Casimir bounds for Cu₆Mn₆ as a polyhedron of 4 triangles, 2 quadrilaterals and 3 hexagons

Sites 1, 3, 5, 8, 10, 11 are Cu²⁺ (s = 1/2); sites 2, 4, 6, 7, 9, 12 are Mn²⁺ (s = 5/2). H = Σ J Sᵢ·Sⱼ over 19 bonds (model values, cm⁻¹):
J = 20 on 1–5, 3–5, 8–11, 10–11
J = 10 on 1–2, 1–6, 2–3, 3–4, 4–5, 5–6, 7–8, 7–11, 8–9, 9–10, 10–12, 11–12
J = 2 on 2–9, 4–12, 6–7
Bound E₀, the lowest of its 2,985,984 energies, by splitting H into solvable pieces.

Bounds, including those in the coupled state's steps, are rounded outwards (lower ones down, upper ones up). Gaps, the slack and its shares come from the printed numbers.

If H is a sum of pieces, E₀ is at least the sum of their lowest eigenvalues. S(A) sums the spins on the sites A, so S(A)² = Σ s(s+1) + 2Σ Sᵢ·Sⱼ. Two such spins of sizes a and b, coupled to c (written a ⊗ b → c), have S(A)·S(B) = [c(c+1) − a(a+1) − b(b+1)]/2. Images are under the 4 symmetries generated by (1 3)(4 6)(7 12)(8 10) and (1 8)(2 9)(3 10)(4 12)(5 11)(6 7).

Minimizing each bond, E₀ ≥ −12×10×(1/2)×(5/2 + 1) − 4×20×(1/2)×(1/2 + 1) − 3×2×(5/2)×(5/2 + 1) = −322.5. That would need S₅·S(1,3,4,6) = −2×0.75 − 2×1.75 = −5, below its minimum −3.5.

A star is a site with some of its neighbours. A linear program shares the couplings among stars:
  9 S₅·S(1,3,4,6) ≥ −9×(1/2)×(6 + 1) = −31.5; likewise S₁₁·S(7,8,10,12)
  9 S₁·S(2,5,6) ≥ −9×(1/2)×(11/2 + 1) = −29.25; likewise S₃·S(2,4,5), S₈·S(7,9,11) and S₁₀·S(9,11,12)
  S₂·S(1,3,9) ≥ −(5/2)×(7/2 + 1) = −11.25; likewise S₉·S(2,8,10)
  S₅·S(1,3,4) ≥ −(1/2)×(7/2 + 1) = −2.25; likewise S₅·S(1,3,6), S₁₁·S(7,8,10) and S₁₁·S(8,10,12)
  S₄·S(3,12) ≥ −(5/2)×(3 + 1) = −10; likewise S₆·S(1,7), S₇·S(6,8) and S₁₂·S(4,10)
Pairs in several pieces get their full J: 9 + 1 = 10 on 1–2, 1–6, 4–5; 2×9 + 2×1 = 20 on 1–5; 2×1 = 2 on 2–9, 4–12 (and pairs equivalent by symmetry). So E₀ ≥ −2×31.5 − 4×29.25 − 2×11.25 − 4×2.25 − 4×10 = −251.5. Triangles such as S(1,5,6)² gain nothing. Bicliques such as S(1,3)·S(2,5) gain nothing.

S(A)², S(B)² and S(A)·S(B) commute, so mixed pieces are solvable too, bonded or not:
  7 S₅·S(1,3,4,6) + 0.35 S(1,3,4,6)² is least at 1/2 ⊗ 5 → 9/2: 7×(−3) + 0.35×30 = −10.5 [2 images]
  7.5 S₁·S(2,5,6) + 0.35 S(2,5,6)² is least at 1/2 ⊗ 9/2 → 4: 7.5×(−2.75) + 0.35×24.75 = −11.9625 [4 images]
  −0.7 S(1,2)·S(4,5) + 0.75 S(1,2)² + 0.25 S(4,5)² is least at 2 ⊗ 2 → 4: −0.7×4 + 0.75×6 + 0.25×6 = 3.2 [4 images]
  S₂·S(1,3,9) ≥ −(5/2)×(7/2 + 1) = −11.25; likewise S₉·S(2,8,10)
  1.8 S₄·S(3,5) + 3.1 S(3,5)² is least at 5/2 ⊗ 1 → 3/2: 1.8×(−3.5) + 3.1×2 = −0.1 [4 images]
  −0.7 S₁·S₃ ≥ −0.7×(1/2)×(1/2) = −0.175; likewise S₈·S₁₀
  −0.7 S₄·S₆ ≥ −0.7×(5/2)×(5/2) = −4.375; likewise S₇·S₁₂
  2 S₄·S₁₂ ≥ −2×(5/2)×(5/2 + 1) = −17.5; likewise S₆·S₇
Pairs in several pieces get their full J: 7.5 + 1.5 + 1 = 10 on 1–2; 0.7 − 0.7 = 0 on 1–3, 1–4, 2–4, 4–6; 7.5 + 7 + 6.2 − 0.7 = 20 on 1–5; 7.5 + 1.8 + 0.7 = 10 on 1–6; 2×0.7 − 2×0.7 = 0 on 2–5; 2×1 = 2 on 2–9; 7 + 1.8 + 0.7 + 0.5 = 10 on 4–5 (and pairs equivalent by symmetry). Subtract the squares' s(s+1) terms, 31.6×0.75 + 8.2×8.75 = 95.45. So E₀ ≥ −2×10.5 − 4×11.9625 + 4×3.2 − 2×11.25 − 4×0.1 − 2×0.175 − 2×4.375 − 2×17.5 − 95.45 = −218.5.

Any state's mean energy bounds E₀ from above. A collinear state with 2, 4, 6, 8, 10, 11 down frustrates 1–5, 3–5, 8–11, 10–11 and gives −15×12.5 + 4×5 = −167.5. In a coupled state Sᵢ acts as gᵢS(A) (projection theorem), with g = 1 at first. Joining A to B adds the energy K times the product S(A)·S(B), where K = Σ J gᵢgⱼ over the bonds between them:
  Align S(1,3) to 1: g = 1/2.
  Align S(4,6) to 5: g = 1/2.
  Align S(7,12) to 5: g = 1/2.
  Align S(8,10) to 1: g = 1/2.
  S(7,12) with S₁₁, 5 ⊗ 1/2 → 9/2: product (24.75 − 30 − 0.75)/2 = −3, K = 2×10×(1/2) = 10, energy −30; g scales by (30 − 3)/24.75 = 12/11 and −1/11.
  S(7,11,12) with S₉, 9/2 ⊗ 5/2 → 7: product (56 − 24.75 − 8.75)/2 = 11.25, K = 0, energy 0; g scales by (24.75 + 11.25)/56 = 9/14 and 5/14.
  S(4,6) with S₅, 5 ⊗ 1/2 → 9/2: product (24.75 − 30 − 0.75)/2 = −3, K = 2×10×(1/2) = 10, energy −30; g scales by (30 − 3)/24.75 = 12/11 and −1/11.
  S(7,9,11,12) with S(8,10), 7 ⊗ 1 → 6: product (42 − 56 − 2)/2 = −8, K = 2×10×(27/77)×(1/2) + 2×10×(5/14)×(1/2) + 2×20×(−9/154)×(1/2) = 65/11, energy −520/11; g scales by (56 − 8)/42 = 8/7 and −1/7.
  S(1,3) with S(7…12), 1 ⊗ 6 → 7: product (56 − 2 − 42)/2 = 6, K = 0, energy 0; g scales by (2 + 6)/56 = 1/7 and 6/7.
  S₂ with S(4,5,6), 5/2 ⊗ 9/2 → 7: product (56 − 8.75 − 24.75)/2 = 11.25, K = 0, energy 0; g scales by (8.75 + 11.25)/56 = 5/14 and 9/14.
  S(1,3,7…12) with S(2,4,5,6), 7 ⊗ 7 → 0: product (0 − 56 − 56)/2 = −56, K = 2×10×(1/14)×(5/14) + 2×20×(−9/154)×(1/14) + 2×10×(1/14)×(27/77) + 2×2×(1296/3773)×(27/77) + 2×(120/343)×(5/14) > 1.5758, energy < −88.24.
So E₀ ≤ −2×30 − 520/11 − 88.24 < −195.51, with S = 0.

method | certified E₀ | relative gap to −205.77
19 bonds | ≥ −322.50 | 57%
+ 62 stars | ≥ −251.50 | 22%
+ 4 triangles | ≥ −251.50 | 22%
+ 2 bicliques | ≥ −251.50 | 22%
22 pieces as above | ≥ −218.50 | 6.2%
best mixed pieces found on pairs, ≤ 6 connected sites, stars or bicliques (0.3 s) | ≥ −217.33 | 5.6%
SDP, ⟨O†O⟩ ≥ 0 for O linear in the spins (22 moments, <0.1 s) | ≥ −302.47 | 47%
SDP, O quadratic (519 moments, 0.4 s) | ≥ −206.68 | 0.44%
collinear | ≤ −167.50 | 19%
coupled | ≤ −195.51 | 5.0%
matrix-product state (80 multiplets kept, S = 0, 0.8 s) | ≤ −205.77 | 0

Uncertified ⟨Sᵢ·Sⱼ⟩, averaged over images, in the matrix-product state (coupled state in brackets): −1.53 (−1.43) on 1–2, 0.17 (0.23) on 1–5, −1.38 (−1.40) on 1–6, −7.35 (−7.00) on 2–9, −1.46 (−1.50) on 4–5, −7.46 (−6.74) on 4–12. The last split's slack, −205.77 + 218.5 = 12.73, divides among its pieces by how far their means in that state (from unrounded correlations) exceed their minima:
piece | mean | minimum | share with images
2 S₄·S₁₂ | −14.92 | −17.5 | 41%
1.8 S₄·S(3,5) + 3.1 S(3,5)² | 0.60 | −0.1 | 22%
−0.7 S(1,2)·S(4,5) + 0.75 S(1,2)² + 0.25 S(4,5)² | 3.68 | 3.2 | 15%
S₂·S(1,3,9) | −10.42 | −11.25 | 13%
−0.7 S₄·S₆ | −4.04 | −4.375 | 5%
7.5 S₁·S(2,5,6) + 0.35 S(2,5,6)² | −11.871 | −11.9625 | 3%
7 S₅·S(1,3,4,6) + 0.35 S(1,3,4,6)² | −10.443 | −10.5 | 1%
−0.7 S₁·S₃ | −0.149 | −0.175 | <0.5%